Sturmian bounds for H₈⁷⁺ as a piece of the triangular lattice

Nuclei 1–8, each of charge 1, are fixed in the xy plane at (0,2), (2,0), (2,2), (3,1), (3,3), (4,0), (4,2) and (6,2), with x in units of 0.75 and y in units of 0.75√3. An electron in ℝ³, at distances r₁, …, r₈ from them, has H = −½Δ − 1/r₁ − … − 1/r₈ in atomic units. We enclose its ground energy E.

Bounds are rounded outwards (lower ones down, upper ones up), and the ratios Mv/v up for E's lower bound and down for its upper one. Gaps and percentages of −E come from the printed bounds.

The point group C₂v makes the sites within {1,8}, {2,6} and {3,7} equivalent. The table gives the distances Rᵢⱼ, the potential of the other charges Zⱼ, and ⟨H⟩ (rounded up) in each nucleus's own 1s orbital. Distances, overlaps and matrices are shown rounded, but used unrounded.
site | to 1 | to 2 | to 3 | to 4 | to 5 | to 6 | to 7 | to 8 | Σ Zⱼ/Rᵢⱼ | 1s energy
1 | 0 | 3 | 1.5 | 2.60 | 2.60 | 3.97 | 3 | 4.5 | 2.58 | −2.97
2 | 3 | 0 | 2.60 | 1.5 | 3.97 | 1.5 | 3 | 3.97 | 2.89 | −3.20
3 | 1.5 | 2.60 | 0 | 1.5 | 1.5 | 3 | 1.5 | 3 | 3.72 | −3.87
4 | 2.60 | 1.5 | 1.5 | 0 | 2.60 | 1.5 | 1.5 | 2.60 | 3.82 | −3.96
5 | 2.60 | 3.97 | 1.5 | 2.60 | 0 | 3.97 | 1.5 | 2.60 | 2.99 | −3.30
Site 4 gives E ≤ −3.96, and merging all 8 units of charge gives E ≥ −32.

In the inner product of −½Δ + k²/2, k/rᵢ = Σₙ Pᵢₙ/n, where Pᵢₙ projects on the n² Sturmians of shell n about site i (hydrogen orbitals, all with exponent k). So H ≥ −k²/2 exactly when K = Σ ZᵢPᵢₙ/n is at most k (Birman–Schwinger). Past shell N, replacing 1/n by 1/(N+1) raises K and gives a lower bound on E, while replacing it by 0 gives an upper bound. As Σₙ Pᵢₙ = 1, either leaves a finite matrix.

For N = 1, K ≤ 4 + ½Σ ZᵢPᵢ₁, and that sum's nonzero eigenvalues are those of Mᵢⱼ = S(Rᵢⱼ)Zⱼ, with the overlap S(R) = (1+kR)e^(−kR). For a positive v, the top one lies between the least and greatest (Mv)ᵢ/vᵢ (Collatz–Wielandt). At k = 4.6, S(1.5) = 0.0080 and the rest are under 0.0005. With v = 1 the greatest ratio is 1.033. So K ≤ 4 + 1.033/2 ≤ 4.6, and E ≥ −10.58.
For the upper bound, K ≥ Σ ZᵢPᵢ₁. At k = 1.8, S(1.5) = 0.249, S(2.60) = 0.053, S(3) = 0.029, S(3.97) = 0.0064 and S(4.5) = 0.0028. Here are M, with its columns summed over equivalent sites, and a v:
M | 1,8 | 2,6 | 3,7 | 4 | 5 | v | Mv/v
1 | 1.003 | 0.035 | 0.278 | 0.053 | 0.053 | 2 | 1.961
2 | 0.035 | 1.249 | 0.082 | 0.249 | 0.006 | 3 | 1.829
3 | 0.278 | 0.082 | 1.249 | 0.249 | 0.249 | 5 | 1.806
4 | 0.106 | 0.497 | 0.497 | 1 | 0.053 | 5 | 1.869
5 | 0.106 | 0.013 | 0.497 | 0.053 | 1 | 3 | 2.000
So K reaches 1.806 ≥ 1.8, and E ≤ −1.62.

More shells, with k tuned, give these bounds in interval arithmetic. Only functions invariant under C₂v are needed, as the ground state is positive.
N | functions | tail 8/(N+1) | lower | upper | gap/(−E) | time
1 | 5 | 4 | −10.2 | −1.6 | 195% | 30 ms
2 | 18 | 8/3 | −5.93 | −2.55 | 77% | 30 ms
3 | 44 | 2 | −4.84 | −3.32 | 34% | 30 ms
4 | 86 | 8/5 | −4.55 | −3.88 | 15% | 40 ms
6 | 236 | 8/7 | −4.441 | −4.354 | 2.0% | 90 ms
8 | 500 | 8/9 | −4.428 | −4.402 | 0.59% | 0.3 s
12 | 1498 | 8/13 | −4.4218 | −4.4146 | 0.16% | 2.2 s
13 | 1869 | 4/7 | −4.4213 | −4.4155 | 0.13% | 3.5 s
From N = 8 to 13 the gap falls like N^−3.1. The upper bound passes site 4's −3.96 by N = 6. An uncertified Ritz calculation in 380 Gaussians gives −4.4192.

A cut only misprices the weight beyond it. Here, uncertified, are the N = 13 trial state's weights ⟨Pᵢₙ⟩ in percent, the Gaussians' ⟨1/rᵢ⟩ = −∂E/∂Zᵢ, and the same derivative of the N = 2 lower bound.
site | n=1 | 2 | 3 | 4 | 5 | 6 | n>6 | ⟨1/rᵢ⟩ | at N=2
1 | 0.8 | 4.7 | 16.2 | 29.6 | 28.0 | 13.6 | 7.1 | 0.442 | 1.03
2 | 1.9 | 7.4 | 18.8 | 27.5 | 23.9 | 12.8 | 7.7 | 0.475 | 1.10
3 | 23.5 | 33.4 | 27.9 | 11.5 | 2.1 | 0.7 | 0.9 | 0.950 | 1.58
4 | 27.4 | 33.0 | 25.9 | 10.7 | 1.8 | 0.3 | 0.9 | 0.999 | 1.56
5 | 4.5 | 15.2 | 29.7 | 28.2 | 13.2 | 4.7 | 4.5 | 0.592 | 1.23
So ⟨−½Δ⟩ ≈ −4.419 + 2×0.442 + 2×0.475 + 2×0.950 + 0.999 + 0.592 ≈ 0.91. Cutting only some sites from 8 shells to 2 drops the lower bound from −4.428 to −4.878 for {2,6} (10% of −E), −4.844 for {1,8} (9.4%), −4.559 for {5} (3.0%), −4.510 for {3,7} (1.9%) and −4.460 for {4} (0.72%).

Changing the charge of {4}, at N = 8:
charge | E
0.25 | [−3.811, −3.785]
0.5 | [−3.994, −3.969]
0.75 | [−4.196, −4.172]
1 | [−4.428, −4.402]
1.25 | [−4.703, −4.670]
1.5 | [−5.036, −4.984]
E is concave in it, with slope −⟨1/r₄⟩. So the chords from 1 to 0.75 and 1.25 prove 0.82 ≤ ⟨1/r₄⟩ ≤ 1.21.